At which order in the interaction does each density-matrix bound fail? H₂CSiH⁻, (8e, 7o)

The model geometry is planar Cs, with these bond lengths in Å: Si–C 1.77; C–H1 1.10; C–H2 1.10; Si–H3 1.57. Angles: H1–C–Si 127°, H2–C–Si 121°, H3–Si–C 98°. Dihedral: H1–C–Si–H3 0°. H is the Coulomb Hamiltonian of 8 electrons in the 7 active orbitals of a ¹A′ CASSCF/def2-SVP solution, with 8 inner orbitals (7 a′, 1 a″) kept full. The orbitals listed are the canonical Hartree–Fock orbitals of this H. This finite model is defined by its integrals in double precision, and its lower bounds say nothing about the continuum.

Orbitals (Cs labels; main atomic weights):
1 (a′): σ(C–H); C 2p 25%, C 2s 25%, H1 1s 24%
2 (a′): σ(C–H); C 2p 52%, H2 1s 26%
3 (a′): on Si; Si 3p 45%, Si 3s 41%
4 (a″): π(Si–C); C 2p 61%, Si 3p 38%
5 (a″): π*(Si–C); Si 3p 58%, C 2p 40%
6 (a′): σ*(C–H); C 2s 27%, H2 1s 25%, H1 1s 25%
7 (a′): σ*(C–H); C 2p 41%, H1 1s 24%, non-valence 12%

The determinant Φ with occupations |2222000⟩ lies at −328.3405 hartree. E is H's lowest singlet eigenvalue, in millihartree (mEh) from there, and −E will be called the correlation energy. Now let F be Φ's Fock operator and H(λ) = F + λ(H − F), with integrals again in double precision. E(λ) is its lowest singlet eigenvalue minus ⟨Φ|H(λ)|Φ⟩. How do the lower bounds on E(λ)/λ² depend on λ?

Energy bounds are rounded outwards (lower ones down, upper ones up). The gaps and percentages that follow come from the printed numbers.

⟨H⟩ is linear in the one- and two-electron density matrices (the moments), so its minimum under conditions that every state obeys is a lower bound, here certified in interval arithmetic. The minimizing moments are called the optimum. With annihilators a, occupations n = a†a and their total N, ⟨B†B⟩ ≥ 0 for any linear combination B of monomials aa (D), a†a† (Q) or a†a (G). For aaa (T1) or a†aa (T2), the three-electron terms cancel in ⟨B†B + BB†⟩ ≥ 0. The moments are spin-invariant, and obey the sum rules ⟨X(N − 8)⟩ = ⟨XS_z⟩ = 0 for X = 1 or a†a.

The orbital energies are −518, −328, −125, −77, 403, 820, 914 mEh. As λ → 0, E/λ² tends to the MP2 energy. In it, moving electrons i,j → a,b gives −c(x² + y² − xy)/Δ, with the repulsion integrals x = (i,a|j,b) and y = (i,b|j,a), the rise Δ in orbital energies, and c = 1, 2 or 4 orderings of the indices. The largest terms are:
4,4 → 5,5: (4,5|4,5) = 111, so −111²/960 = −12.8
1,2 → 6,7: (1,6|2,7) = −92 and (1,7|2,6) = −47, so −4×(92² + 47² − 92×47)/2580 = −9.8
1,4 → 5,6: (1,5|4,6) = −18 and (1,6|4,5) = −58, so −4×(18² + 58² − 18×58)/1818 = −5.8
2,4 → 5,7: (2,5|4,7) = 8 and (2,7|4,5) = 53, so −4×(8² + 53² − 8×53)/1722 = −5.7
2,2 → 7,7: (2,7|2,7) = 113, so −113²/2484 = −5.1
1,1 → 6,6: (1,6|1,6) = 115, so −115²/2676 = −4.9
2,2 → 6,6: (2,6|2,6) = 61, so −61²/2296 = −1.6
From unrounded integrals, all terms add up to −49.96 (uncertified).

Bounds on E/λ², from above by the numerically exact full-CI state Ψ, with each gap as a share of that correlation energy. Pauli caps each spin orbital at one electron, and – was not solved.
λ | weight of Φ | upper | D+Pauli | DQ | DG | DQG | DQG+T1 | DQG+T1+T2
1/32 | 0.99997 | −50.338 | −46485 (92246%) | −190.4 (278%) | −55.06 (9.4%) | −52.51 (4.3%) | −50.762 (0.84%) | –
1/16 | 0.99988 | −50.720 | −23621 (46471%) | −191.8 (278%) | −55.51 (9.4%) | −52.92 (4.3%) | −51.143 (0.83%) | –
1/8 | 0.9995 | −51.5102 | −12201 (23587%) | −194.6 (278%) | −56.44 (9.6%) | −53.79 (4.4%) | −51.932 (0.82%) | −51.5107 (0.00097%)
1/4 | 0.9978 | −53.2014 | −6508 (12133%) | −200.7 (277%) | −58.48 (9.9%) | −55.67 (4.6%) | −53.638 (0.82%) | −53.2042 (0.0053%)
1/2 | 0.9895 | −57.1301 | −3674 (6331%) | −214.7 (276%) | −63.36 (11%) | −60.10 (5.2%) | −57.683 (0.97%) | −57.1494 (0.034%)
1 | 0.935 | −68.4875 | −2235 (3163%) | −256.3 (274%) | −78.16 (14%) | −73.22 (6.9%) | −69.718 (1.8%) | −68.6391 (0.22%)
2 | 0.304 | −130.858 | −1446 (1005%) | −508 (288%) | −157.9 (21%) | −138.69 (6.0%) | −134.18 (2.5%) | −131.538 (0.52%)
−1/2 | 0.9939 | −44.8650 | −5682 (12565%) | −170.8 (281%) | −48.87 (8.9%) | −46.785 (4.3%) | −45.445 (1.3%) | −44.8724 (0.016%)
−1 | 0.980 | −40.9570 | −3222 (7767%) | −161.6 (295%) | −44.82 (9.4%) | −42.99 (5.0%) | −41.841 (2.2%) | −40.9930 (0.088%)
seconds at λ = 1 | – | – | 0.04 | 0.05 | 0.07 | 0.09 | 0.2 | 1.4

If a gap in E goes as λᵖ, then doubling λ multiplies the gap in E/λ² by 2ᵖ⁻².
conditions | λ | p
D+Pauli | 1/32 to 1/16 | 2 + log₂(23570.28/46434.662) = 1.0
DQ | 1/32 to 1/16 | 2 + log₂(141.08/140.062) = 2.0
DG | 1/32 to 1/16 | 2 + log₂(4.79/4.722) = 2.0
DQG | 1/32 to 1/16 | 2 + log₂(2.20/2.172) = 2.0
DQG+T1 | 1/32 to 1/16 | 2 + log₂(0.423/0.424) = 2.0
DQG+T1+T2 | 1/4 to 1/2 | 2 + log₂(0.0193/0.0028) = 4.8
To judge by these couplings: D+Pauli fails already at first order; DQ, DG, DQG and DQG+T1 get the second-order (MP2) term wrong; DQG+T1+T2 has an error that falls much faster than λ².

An eigenvalue is the least value of a condition's mean square over B with coefficients of norm 1. These are uncertified, like the moments below (– if above −10⁻⁵).
λ | 1/8 | 1/4 | 1/2 | 1 | 2 | −1/2 | −1
G at the DQ optimum | −0.011 | −0.047 | −0.19 | −0.76 | −1.8 | −0.12 | −0.32
T1 at the DQG optimum | −0.00005 | −0.00018 | −0.00073 | −0.0038 | −0.044 | −0.00036 | −0.0011
T2 at the DQG optimum | −0.00007 | −0.00029 | −0.0011 | −0.0056 | −0.081 | −0.00066 | −0.0017

At λ = 1/4, the DQ optimum violates G, for example on orbitals 6, 7 [σ*(C–H)]. Take B₁ = a†₆↑a₇↓ and B₂ = a†₇↑a₆↓.
rounded mean of | Ψ | DQ
B₁†B₁ = (1−n₆↑)n₇↓ = n₇↓ − n₆↑n₇↓ | 0.0003 | −0.0004
B₂†B₂ = n₆↓(1−n₇↑) = n₆↓ − n₆↓n₇↑ | 0.0003 | −0.0004
B₁†B₂ = a†₇↓a₆↑a†₇↑a₆↓ = −a†₇↑a†₇↓a₆↓a₆↑ | −0.0001 | −0.0016
The last column's −0.0004 for B₁ is already impossible, and the cross term makes it worse. For B = B₁ + B₂, ⟨B†B⟩ = −0.0004 − 0.0004 − 2×0.0016 = −0.0040, against 0.0004 in Ψ.

At λ = 1/4, the DQG optimum violates T1, for example on orbitals 1 [σ(C–H)], 4 [π(Si–C)], 5 [π*(Si–C)] and 6 [σ*(C–H)]. Take B₁ = a₆↓a₆↑a₄↑ and B₂ = a₆↑a₅↑a₁↓ (braces are anticommutators).
rounded mean of | Ψ | DQG
{B₁†, B₁} = n₄↑n₆↑n₆↓ + (1−n₄↑)(1−n₆↑)(1−n₆↓) = 1 − n₄↑ − n₆↑ − n₆↓ + n₄↑n₆↑ + n₄↑n₆↓ + n₆↑n₆↓ | 0.00135 | 0.00130
{B₂†, B₂} = n₁↓n₅↑n₆↑ + (1−n₁↓)(1−n₅↑)(1−n₆↑) | 0.00019 | 0.00001
{B₁†, B₂} = −[n₆↑ + (1−n₆↑)]a†₄↑a†₆↓a₅↑a₁↓ = −a†₄↑a†₆↓a₅↑a₁↓ | −0.00033 | −0.00031
In the last column the cross term's size exceeds the Cauchy–Schwarz limit √(0.00130×0.00001) = 0.00011. For B = B₁ + 3B₂, ⟨B†B + BB†⟩ = 0.00130 + 9×0.00001 − 6×0.00031 = −0.00047, against 0.00108 in Ψ.

At λ = 1/4, the DQG optimum violates T2, for example on orbitals 1, 2 [σ(C–H)], 5 [π*(Si–C)] and 6, 7 [σ*(C–H)]. Take B₁ = a†₇↓a₆↑a₅↓ and B₂ = a†₂↓a₅↓a₁↑.
rounded mean of | Ψ | DQG
{B₁†, B₁} = n₅↓n₆↑(1−n₇↓) + (1−n₅↓)(1−n₆↑)n₇↓ = n₇↓ + n₅↓n₆↑ − n₅↓n₇↓ − n₆↑n₇↓ | 0.00033 | 0.00041
{B₂†, B₂} = n₁↑(1−n₂↓)n₅↓ + (1−n₁↑)n₂↓(1−n₅↓) | 0.00026 | 0.00004
{B₁†, B₂} = −[n₅↓ + (1−n₅↓)]a†₂↓a†₆↑a₇↓a₁↑ = −a†₂↓a†₆↑a₇↓a₁↑ | −0.00020 | −0.00024
In the last column the cross term's size exceeds the Cauchy–Schwarz limit √(0.00041×0.00004) = 0.00013. For B = B₁ + 2B₂, ⟨B†B + BB†⟩ = 0.00041 + 4×0.00004 − 4×0.00024 = −0.00039, against 0.00057 in Ψ.

At λ = 2, the DQ optimum violates G, for example on orbitals 1, 2 [σ(C–H)] and 6, 7 [σ*(C–H)]. Take B₁ = a†₁↑a₂↑ and B₂ = a†₆↓a₇↓.
rounded mean of | Ψ | DQ
B₁†B₁ = (1−n₁↑)n₂↑ = n₂↑ − n₁↑n₂↑ | 0.141 | −0.125
B₂†B₂ = (1−n₆↓)n₇↓ = n₇↓ − n₆↓n₇↓ | 0.138 | −0.128
B₁†B₂ = a†₂↑a₁↑a†₆↓a₇↓ = a†₂↑a†₆↓a₇↓a₁↑ | 0.099 | 0.451
The last column's −0.128 for B₂ is already impossible, and the cross term makes it worse. For B = B₁ − B₂, ⟨B†B⟩ = −0.125 − 0.128 − 2×0.451 = −1.155, against 0.081 in Ψ.

At λ = −1, the DG optimum violates Q, for example on orbitals 1 [σ(C–H)], 3 [on Si] and 6 [σ*(C–H)]. Take B₁ = a†₆↑a†₆↓, B₂ = a†₃↑a†₃↓ and B₃ = a†₁↑a†₁↓.
rounded mean of | Ψ | DG
B₁†B₁ = (1−n₆↑)(1−n₆↓) = 1 − n₆↑ − n₆↓ + n₆↑n₆↓ | 0.9927 | 0.9937
B₂†B₂ = (1−n₃↑)(1−n₃↓) = 1 − n₃↑ − n₃↓ + n₃↑n₃↓ | 0.0006 | 0.0016
B₃†B₃ = (1−n₁↑)(1−n₁↓) = 1 − n₁↑ − n₁↓ + n₁↑n₁↓ | 0.0016 | 0.0015
B₁†B₂ = a₆↓a₆↑a†₃↑a†₃↓ = a†₃↑a†₃↓a₆↓a₆↑ | 0.0035 | −0.0121
B₁†B₃ = a₆↓a₆↑a†₁↑a†₁↓ = a†₁↑a†₁↓a₆↓a₆↑ | 0.0352 | 0.0443
B₂†B₃ = a₃↓a₃↑a†₁↑a†₁↓ = a†₁↑a†₁↓a₃↓a₃↑ | 0.0005 | 0.0019
For B = B₁ + 8B₂ − 12B₃, the last column gives ⟨B†B⟩ = 0.9937 + 64×0.0016 + 144×0.0015 − 16×0.0121 − 24×0.0443 − 192×0.0019 = −0.3095, against 0.3767 in Ψ.

The DQ gap is 19 times the DG gap with repulsion (λ = 1), and 31 times it with attraction (λ = −1).